Two qubits with Heisenberg exchange, and two modes with longitudinal and transverse coupling

With Pauli matrices X, Y, Z and untruncated oscillators a and b, in units of a's quantum,
H = 0.5(Z₁ + Z₂) − 0.25(X₁X₂ + Y₁Y₂ + Z₁Z₂) + a†a + b†b + 0.5(Z₁ + Z₂)(a + a†) + (0.4X₁ + 0.2X₂)(b + b†).
Bound the ground energy E from below, by sums of squares and by constraints on the ground state's moments.

Bounds are rounded outwards (lower ones down, upper ones up). Gaps and percentages come from the printed numbers, unless stated otherwise.

H is real and commutes with Z₁Z₂(−1)^(b†b). A Ritz state with up to 12 quanta gives E ≤ −2.30526079, which is S ≈ 1.06 below the uncoupled level at −1.250. Dropping the squares A†A with A = 0.5(Z₁ + Z₂) + a and A†A with A = 0.4X₁ + 0.2X₂ + b leaves −0.7 + 0.5(Z₁ + Z₂) − 0.41X₁X₂ − 0.25Y₁Y₂ − 0.75Z₁Z₂, so E ≥ −2.4628, a gap of 0.15 S.

Any other squares A†A may be dropped too, if what remains acts on the qubits alone. Letting A combine a, a†, b, b† and qubit operators of the same symmetry gives −2.3220, closing 89% of that gap. Further terms in A, the best pair first, with the runners-up in brackets:
iY₁b and iY₁b†: −2.3135, 95% closed (in their place, the pair with iY₁a would reach about −2.3135 and that with X₁b −2.3137).
Z₁a and Z₁a†: −2.30620, 99% closed (in their place, the pair with Z₁Z₂a would reach about −2.30692 and that with X₂b −2.31088).

Pruned and rounded, such a certificate is H = R + Σ Qᵢⱼvᵢ†vⱼ, with Q positive semidefinite and given by its lower triangle:
v = (Z₁, Z₂, iX₁Y₂, iY₁X₂, Y₁Y₂, a, Z₁a, iY₁b, iY₁b†),
Q = [0.704; −0.193, 0.702; 0.264, −0.269, 0.161; 0.193, −0.187, 0.11, 0.119; 0.432, −0.441, 0.262, 0.216, 0.464; 0.5, 0.5, 0, 0, 0, 0.999; 0, 0, 0, 0, 0, 0, 0.001; 0.267, −0.142, 0.085, 0.14, 0.144, 0, 0, 0.951; 0.133, −0.142, 0.085, 0.06, 0.144, 0, 0, 0, 0.049].
Expanding reproduces H's terms with oscillators, here up to adjoints:
Z₁a: 0.5
Z₂a: 0.5
X₁b: 0.267 + 0.133 = 0.4
X₂b: 0.14 + 0.06 = 0.2
a†a: 0.999 + 0.001 = 1
b†b: 0.951 + 0.049 = 1
iY₂b: 0.144 − 0.144 = 0
iY₁Z₂b: −0.142 + 0.142 = 0
iZ₁Y₂b: 0.085 − 0.085 = 0
What remains is R = −2.199 − 0.024Z₁ + 0.068Z₂ − 0.098X₁X₂ − 0.096Y₁Y₂ − 0.084Z₁Z₂, whose lowest eigenvalue gives E ≥ −2.33. This short version closes 84% of the first gap.

Allowing every A that is linear in the oscillators is the same as minimizing ⟨H⟩ over moments of degree 2 with all ⟨A†A⟩ ≥ 0, and gives −2.305312. An eigenstate also has ⟨[H, O]⟩ = 0, which that optimum violates. Of the most violated cases, these four gain most, with shares from unrounded bounds:
[H, Z₁Z₂a] = −0.5(Z₁ + Z₂) − Z₁Z₂a − 0.8i(Y₁Z₂ab + Y₁Z₂b†a) − 0.4i(Z₁Y₂ab + Z₁Y₂b†a) has the mean −4.4e-4. Imposed alone, it closes under 1% of what is left.
[H, Y₁Y₂a] = −0.5i(X₁Y₂ + Y₁X₂) − i(X₁Y₂a + Y₁X₂a) − Y₁Y₂a − i(X₁Y₂a² + X₁Y₂a†a + Y₁X₂a² + Y₁X₂a†a) + 0.4i(Y₁Z₂ab + Y₁Z₂b†a) + 0.8i(Z₁Y₂ab + Z₁Y₂b†a) has the mean 0.0010. Imposed alone, it closes under 1% of what is left.
[H, Z₁a] = −0.5 − 0.5Z₁Z₂ − Z₁a − 0.5i(X₁Y₂a − Y₁X₂a) − 0.8i(Y₁ab + Y₁b†a) has the mean 2.9e-4. Imposed alone, it closes under 1% of what is left.
[H, X₁X₂a] = 0.5i(X₁Y₂ + Y₁X₂) − X₁X₂a + i(X₁Y₂a + Y₁X₂a) + i(X₁Y₂a² + X₁Y₂a†a + Y₁X₂a² + Y₁X₂a†a) has the mean −5.7e-4. Imposed alone, it closes under 1% of what is left.
A ground state has ⟨O†[H, O]⟩ ≥ 0 as well, since O cannot lower its energy. The cases that limit the fourth moments are
O = a²: ⟨Z₁a†²a + Z₂a†²a + 2a†²a²⟩ ≤ 0.
O = ab: ⟨0.4X₁a†b†a + 0.2X₂a†b†a + 0.5(Z₁a†b†b + Z₂a†b†b) + 2a†b†ab⟩ ≤ 0.
O = b²: ⟨0.8X₁b†²b + 0.4X₂b†²b + 2b†²b²⟩ ≤ 0.

In the table O runs over the products whose commutator fits the degree, and ⟨Oᵢ†[H, Oⱼ]⟩ is a positive matrix.
constraints | moments | lower bound | gap/S | time
degree 2: squares | 65 | −2.305312 | 4.8e-5 | 10 ms
and [H, O] | 65 | −2.305304 | 4.1e-5 | 10 ms
and O†[H, O] | 65 | −2.305304 | 4.1e-5 | 30 ms
degree 4: squares alone | 291 | −2.305312 | 4.8e-5 | 0.2 s
and O†[H, O] for O = a², ab, b² | 291 | −2.3052637 | 2.7e-6 | 0.2 s
and [H, O] | 291 | −2.3052629 | 2.0e-6 | 0.2 s
and O†[H, O] | 291 | −2.30526080* | 9.4e-9 | 0.5 s
*Proved, but the solver was too inaccurate to tell whether these constraints give more.
Squares of degree 4 alone gain nothing, as their quartic terms cannot cancel. The solver's residuals are bounded with the ground state's ‖aᵏψ‖ ≤ 1 and ‖bᵏψ‖ ≤ 0.6ᵏ, which follow from taking those powers for O. Maximizing ⟨H⟩ under the last row's constraints gives E ≤ −2.3052607 with no trial state.

With ⟨H⟩ held below the Ritz bound, the sixth row encloses these moments of the equal mixture of ground states:
moment | first row's optimum (uncertified) | proved
⟨Z₁⟩ | −0.976 | [−0.9760, −0.9759]
⟨Z₂⟩ | −0.991 | [−0.9909, −0.9908]
⟨X₁X₂⟩ | 0.034 | [0.0340, 0.0341]
⟨Y₁Y₂⟩ | −0.005 | [−0.0057, −0.0055]
⟨Z₁Z₂⟩ | 0.968 | [0.9678, 0.9679]
⟨Z₁a⟩ | −0.965 | [−0.9654, −0.9652]
⟨Z₂a⟩ | −0.977 | [−0.9770, −0.9769]
⟨X₁b⟩ | −0.113 | [−0.1132, −0.1130]
⟨X₂b⟩ | −0.070 | [−0.0700, −0.0698]